Stacking of close-packed layers, with J₁, J₂, J₃, J₄, J₅ and K

An infinite stack of close-packed layers has each layer in position A, B or C, unlike the one below. Let σᵢ = +1 if the step to layer i is A→B, B→C or C→A, and −1 otherwise. The energy is the sum over i of w = −J₁σᵢ₋₁σᵢ − J₂σᵢ₋₂σᵢ − J₃σᵢ₋₃σᵢ − J₄σᵢ₋₄σᵢ − J₅σᵢ₋₅σᵢ − Kσᵢ₋₄σᵢ₋₃σᵢ₋₁σᵢ. Bound the least energy per layer, E₀, over all sequences, for (J₁, J₂, J₃, J₄, J₅, K) = (−8, −7, −7, −7, −3, −6), (1, 3, 1, −2, −1, −1) and (−1, 1, −2, −2, −1, −2).

Call a layer h if its two neighbours have the same position, and c otherwise. Then σ changes sign exactly at the h layers, so the letters fix every term. A sequence is a walk v → v′ on 16 states, the last four symbols, and w(x) is the cost of appending x. For any function u, u(v′) − u(v) telescopes, so E₀ ≥ min [w + u(v′) − u(v)] over all steps. Any cycle's mean cost is an upper bound, and the best u reaches the minimum mean cycle.

For (−8, −7, −7, −7, −3, −6), no step is cheaper than appending h to cccc, so E₀ ≥ −8 − 7 − 7 − 7 − 3 − 6 = −38.

v | w(c) | w(h)
cccc | 38 | −38
ccch | −10 | 10
cchc | 4 | −4
cchh | 24 | −24
chcc | 6 | −6
chch | −2 | 2
chhc | 12 | −12
chhh | −8 | 8
hccc | 32 | −32
hcch | −4 | 4
hchc | 10 | −10
hchh | 18 | −18
hhcc | 12 | −12
hhch | −8 | 8
hhhc | 6 | −6
hhhh | −2 | 2

Write the state as abde, with c = +1 and h = −1. A linear program finds the best polynomial u of each degree.
Karp's algorithm finds the cycle (ccch) = 8H, which gives E₀ ≤ −8. Gaps are relative to the full range of the energy per layer, from the minimum to the maximum mean cycle, 46.
Degree 1, 4 coefficients: u = −3a − 10b − 13d − 9e gives E₀ ≥ −20, a gap of 26%.
Degree 2, 10 coefficients: u = (−12b − 13d − 12e − 6ab − 7bd − 13de)/2 gives E₀ ≥ −13, a gap of 11%.
Degree 3, 14 coefficients: u = (2abe − 4a − 10b − 10d − 10e − 2ab − 2ae − 3bd − be − 13de − 6bde)/2 gives E₀ ≥ −8. Then no excess Δ = w + u(v′) − u(v) + 8 is negative:

v | u | Δ(c) | Δ(h)
cccc | −59/2 | 46 | 0
ccch | 1/2 | 0 | 12
cchc | 5/2 | 0 | 12
cchh | −11/2 | 42 | 0
chcc | −19/2 | 0 | 18
chch | 21/2 | 4 | 0
chhc | 9/2 | 12 | 0
chhh | 21/2 | 0 | 14
hccc | −47/2 | 34 | 0
hcch | 13/2 | 0 | 0
hchc | 17/2 | 0 | 0
hchh | 1/2 | 30 | 0
hhcc | −7/2 | 0 | 6
hhch | 17/2 | 0 | 8
hhhc | 21/2 | 0 | 0
hhhh | 17/2 | 8 | 10

Δ vanishes along ccch → cchc → chcc → hccc → ccch, which repeats (ccch), the polytype 8H with layers ABCABACB, so E₀ = (J₃ + 2J₄ + J₅ − J₁)/2 = −8. The only other such cycle, (chchhh) = 6H, shares no state with it, so there is no residual entropy. Now vary J₅ alone. As E₀ is concave, certificates at the crossings and limits (not shown) prove the whole table.

a ground state | E₀ | range
(cchhh) = 10H | (5J₅ − 19)/5 | J₅ ≤ −27/5
(ccch) = 8H | (J₅ − 13)/2 | −27/5 ≤ J₅ ≤ −3
(chchhh) = 6H | (J₅ − 21)/3 | −3 ≤ J₅ ≤ −3/5
(chhh) = 8H | (−15 − J₅)/2 | −3/5 ≤ J₅ ≤ 5
(chhhh) = 15R | −5 − J₅ | J₅ ≥ 5

For (1, 3, 1, −2, −1, −1), no step is cheaper than appending c to chcc, so E₀ ≥ −1 − 3 − 1 − 2 − 1 − 1 = −9.

v | w(c) | w(h)
cccc | −1 | 1
ccch | 1 | −1
cchc | −5 | 5
cchh | 5 | −5
chcc | −9 | 9
chch | 5 | −5
chhc | −1 | 1
chhh | −3 | 3
hccc | −3 | 3
hcch | 3 | −3
hchc | −3 | 3
hchh | 3 | −3
hhcc | −7 | 7
hhch | 3 | −3
hhhc | −3 | 3
hhhh | −1 | 1

Karp's algorithm finds the cycle (cccch) = 10H, which gives E₀ ≤ −3. Gaps are relative to the full range, 7.
Degree 1, 4 coefficients: u = (b − 2a)/2 gives E₀ ≥ −6, a gap of 43%.
Degree 2, 10 coefficients: u = (b + d + 2e + ab − ae + 4bd + 3de)/2 gives E₀ ≥ −3. Then no excess Δ = w + u(v′) − u(v) + 3 is negative:

v | u | Δ(c) | Δ(h)
cccc | 11/2 | 2 | 0
ccch | 3/2 | 0 | 0
cchc | −5/2 | 0 | 6
cchh | −1/2 | 8 | 0
chcc | −1/2 | 0 | 12
chch | −9/2 | 10 | 0
chhc | −1/2 | 4 | 0
chhh | 3/2 | 0 | 6
hccc | 11/2 | 0 | 2
hcch | −1/2 | 4 | 0
hchc | −5/2 | 2 | 4
hchh | −5/2 | 8 | 4
hhcc | 3/2 | 0 | 8
hhch | −9/2 | 8 | 2
hhhc | 3/2 | 0 | 0
hhhh | 3/2 | 2 | 4

Δ vanishes along ccch → cchc → chcc → hccc → cccc → ccch, which repeats (cccch), the polytype 10H with layers ABCABCBACB, so E₀ = (J₃ + 3J₄ + 5J₅ − 3J₁ − J₂ − K)/5 = −3. Other cycles, such as (cccchhh) = 14H, have no excess either. In all, 10 steps on 9 states lie on such cycles. The largest eigenvalue of their adjacency matrix is the root 1.1237 of x⁵ + x⁴ − x² − x − 1, whose logarithm, 0.117, is the residual entropy per layer. Now vary J₃ alone.

a ground state | E₀ | range
(h) = 2H | J₃ | J₃ ≤ −6
(ccch) = 8H | (J₃ − 6)/2 | −6 ≤ J₃ ≤ −2/3
(cccch) = 10H | (J₃ − 16)/5 | −2/3 ≤ J₃ ≤ 1
(cccchhh) = 14H | (−20 − J₃)/7 | 1 ≤ J₃ ≤ 10/3
(c) = 3C | −J₃ | J₃ ≥ 10/3

For (−1, 1, −2, −2, −1, −2), no step is cheaper than appending h to cchh, so E₀ ≥ −1 − 1 − 2 − 2 − 1 − 2 = −9.

v | w(c) | w(h)
cccc | 7 | −7
ccch | −1 | 1
cchc | −3 | 3
cchh | 9 | −9
chcc | −3 | 3
chch | 1 | −1
chhc | −1 | 1
chhh | −1 | 1
hccc | 5 | −5
hcch | 1 | −1
hchc | −1 | 1
hchh | 7 | −7
hhcc | −1 | 1
hhch | −1 | 1
hhhc | −3 | 3
hhhh | 1 | −1

Karp's algorithm finds the cycle (ccch) = 8H, which gives E₀ ≤ −3. Gaps are relative to the full range, 10.
Degree 1, 4 coefficients: u = −a − 2b − d − e gives E₀ ≥ −5, a gap of 20%.
Degree 2, 10 coefficients: u = (−7a − 27b − 9d − 21e − 7ab − ad − 11ae)/14 gives E₀ ≥ −29/7, a gap of 11%.
Degree 3, 14 coefficients: u = (e + 2bd − b − d − 2ae − 3bde)/2 gives E₀ ≥ −3. Then no excess Δ = w + u(v′) − u(v) + 3 is negative:

v | u | Δ(c) | Δ(h)
cccc | −2 | 10 | 0
ccch | 2 | 0 | 0
cchc | 0 | 0 | 4
cchh | −2 | 14 | 0
chcc | 0 | 0 | 6
chch | −2 | 8 | 0
chhc | 0 | 4 | 0
chhh | 4 | 0 | 2
hccc | 0 | 6 | 0
hcch | 0 | 4 | 0
hchc | 2 | 0 | 0
hchh | −4 | 14 | 4
hhcc | 2 | 0 | 2
hhch | −4 | 8 | 4
hhhc | 2 | 0 | 0
hhhh | 2 | 4 | 2

Δ vanishes along ccch → cchc → chcc → hccc → ccch, which repeats (ccch), the polytype 8H with layers ABCABACB, so E₀ = (J₃ + 2J₄ + J₅ − J₁)/2 = −3. Other cycles, such as (ccchhh) = 12H, have no excess either. In all, 9 steps on 8 states lie on such cycles. The largest eigenvalue of their adjacency matrix is the root 1.1510 of x⁶ − x² − 1, whose logarithm, 0.141, is the residual entropy per layer. Now vary J₅ alone.

a ground state | E₀ | range
(cchhh) = 10H | (5J₅ − 8)/5 | J₅ ≤ −9/5
(ccch) = 8H | (J₅ − 5)/2 | −9/5 ≤ J₅ ≤ −1
(ccchhh) = 12H | −3 | −1 ≤ J₅ ≤ 1
(ccchhhh) = 7H | (−18 − 3J₅)/7 | 1 ≤ J₅ ≤ 12/5
(chhhh) = 15R | (−6 − 5J₅)/5 | J₅ ≥ 12/5